Moment hierarchy for the mixed-field Ising model on a modulated simple cubic lattice, J = (0.5, −0.5, 0.3, 1), g = 1, h = 1.5

Spins 1/2 with Pauli matrices X, Y, Z sit on an infinite simple cubic lattice with a periodic pattern of couplings. Its 3D cell has eight sites (A1 to A8), and A7(0,−1,0) is A7 shifted by (0,−1,0) cells. Each cell's 24 bonds form four symmetry classes:
class 1, J₁ = 0.5: A1–A5, A2–A3, A4–A7(0,−1,0), A6–A8(0,1,0) (making dimers)
class 2, J₂ = −0.5: A1–A2, A1–A2(0,1,0), A3–A5, A3–A5(0,−1,0), A4–A8, A4–A8(0,0,−1), A6–A7, A6–A7(0,0,1) (making chains)
class 3, J₃ = 0.3: A1–A5(0,0,1), A2–A3(0,0,1), A4–A7, A6–A8 (making dimers)
class 4, J₄ = 1: A1–A4(1,0,1), A1–A6, A2–A7(1,−1,1), A2–A8, A3–A4, A3–A6(1,−1,0), A5–A7, A5–A8(1,0,0) (making chains)
H = Σ J ZᵢZⱼ − h Σ Xᵢ − g Σ Zᵢ counts each bond once, with g = 1 and h = 1.5. Bound the ground-state energy per site, e.

Bounds and proved ranges are rounded outwards (lower ends down, upper ends up). Gaps and percentages come from the printed numbers.

Let z₁, z₂, z₃, z₄ be the means of ⟨ZZ⟩ over each class, x that of ⟨X⟩ over the sites and m that of ⟨Z⟩ over the sites. Then e = 0.25 z₁ − 0.5 z₂ + 0.15 z₃ + z₄ − 1.5 x − m. A site's X term anticommutes with its half of its bonds plus its Z term, of norm 2.9. Their squares add, so e ≥ −√(1.5² + 2.9²) ≥ −3.2650.

Any state bounds e from above. These repeat a unit along the given cell vectors, perhaps with commuting or disjoint gates on top, so that interval arithmetic can evaluate them on the infinite lattice.
optimized unit | repeated by | e ≤
16 unentangled spins | (2,−1,1) (0,1,0) (0,0,1) | −1.7980
16 spins with 48 commuting gates exp(−iθSᶻSᶻ), one a bond, in local axes | (2,−1,1) (0,1,0) (0,0,1) | −1.8438
one 16-site cluster | (2,−1,1) (0,1,0) (0,0,1) | −1.8282
one 16-site cluster joined by four 4-site gates | (2,−1,1) (0,1,0) (0,0,1) | −1.8420

The matrix ⟨P†Q⟩ over any list of operators is positive semidefinite in every state. A ground state averaged over symmetries keeps its energy, so entries can be equated under translations and 16 point operations, and many vanish or coincide by spin symmetries and time reversal. Optimizing over the remaining entries, or moments, is a semidefinite program, whose dual certificate is verified in interval arithmetic. The list is centred on A1, with 1 included, and reach is the sum of an operator's sites' distances from the centre, in bonds. For example, with A1, A5, A2, A5(0,0,1) as sites 0 to 3, the matrix's real part includes
P \ Q | Z₀ | Z₁ | Z₂ | Z₃ | iY₀
Z₀ | 1 | z₁ | z₂ | z₃ | x
Z₁ | z₁ | 1 | ⟨Z₁Z₂⟩ | ⟨Z₁Z₃⟩ | 0
Z₂ | z₂ | ⟨Z₁Z₂⟩ | 1 | ⟨Z₂Z₃⟩ | 0
Z₃ | z₃ | ⟨Z₁Z₃⟩ | ⟨Z₂Z₃⟩ | 1 | 0
iY₀ | x | 0 | 0 | 0 | 1

rung | operators added (how many) | moments | e ≥ | relative gap to −1.8438 | seconds
1 | X, Y, Z to reach 1 (21); H's own bond strings to reach 1 (6) | 74 | −1.9839 | 7.6% | <0.1
2 | X, Y, Z to reach 2 (75) | 316 | −1.9330 | 4.8% | 0.1
3 | other Pauli strings on bonds to reach 1 (48) | 889 | −1.8994 | 3.0% | 0.5
4 | X, Y, Z to reach 3 (189); H's own bond strings to reach 5 (114) | 4424 | −1.8841 | 2.2% | 33

Starting from rung 3's −1.8994, each group of operators is either dropped or extended by one shell, and the extensions' gains were used to choose rung 4:
operators | e ≥ if dropped | next reach (how many) | moments | e ≥ if extended
X, Y, Z | −2.0443 | 3 (189) | 2316 | −1.8900
H's own bond strings | −1.9090 | 3 (36) | 1458 | −1.8947
other Pauli strings on bonds | −1.9330 | not run | – | –
Dropping X, Y, Z costs most, 0.1449 or 261% of that rung's gap. Of the extensions that were run, that of X, Y, Z gains most, 0.0094 or 17% of that rung's gap.

Rung 4 raises the −3.2650 found by hand to −1.8841, with a separate certificate that isn't printed. So −1.8841 ≤ e ≤ −1.8438, which is 0.0458 to 0.0861 below the unentangled state's −1.7980. Diagonalizing 16 sites with periods (1,0,0) (1,−1,1) (0,1,1) gives an uncertified −1.8353, which the upper bound rules out for the infinite lattice. Minimizing and maximizing a mean under rung 3 and e ≤ −1.8438 bounds it too.
symmetry-averaged mean | rung 4, uncertified | best trial state | proved range
z₁ | −0.242 | −0.180 | −0.555 to 0.155
z₂ | 0.352 | 0.324 | 0.073 to 0.625
z₃ | −0.207 | −0.158 | not run
z₄ | −0.338 | −0.299 | not run
x | 0.724 | 0.737 | not run
m | 0.194 | 0.209 | 0.036 to 0.343
ZZ on A1–A3 (2 steps) | −0.297 | not run | −0.713 to 0.181
ZZ on A1–A7 (2 steps) | 0.016 | not run | −0.247 to 0.191
ZZ on A1–A4 (3 steps) | 0.261 | not run | −0.183 to 0.611
ZZ on A1–A4(0,1,0) (3 steps) | 0.264 | not run | not run
ZZ on A1–A1(1,0,0) (4 steps) | −0.283 | not run | not run

At other values of g, rung 3 and a state with commuting gates, its repeating unit and angles chosen afresh for each row, give these bounds, beside some of the rung's uncertified means:
g | e ≥ | e ≤ | relative gap | m | ZZ on A1–A3
0.25 | −1.8164 | −1.7440 | 4.2% | 0.04 | −0.54
0.5 | −1.8325 | −1.7639 | 3.9% | 0.09 | −0.50
0.75 | −1.8598 | −1.7976 | 3.5% | 0.13 | −0.44
1.25 | −1.9524 | −1.9021 | 2.6% | 0.24 | −0.27
1.5 | −2.0194 | −1.9729 | 2.4% | 0.30 | −0.18
2 | −2.1992 | −2.1680 | 1.4% | 0.43 | 0.05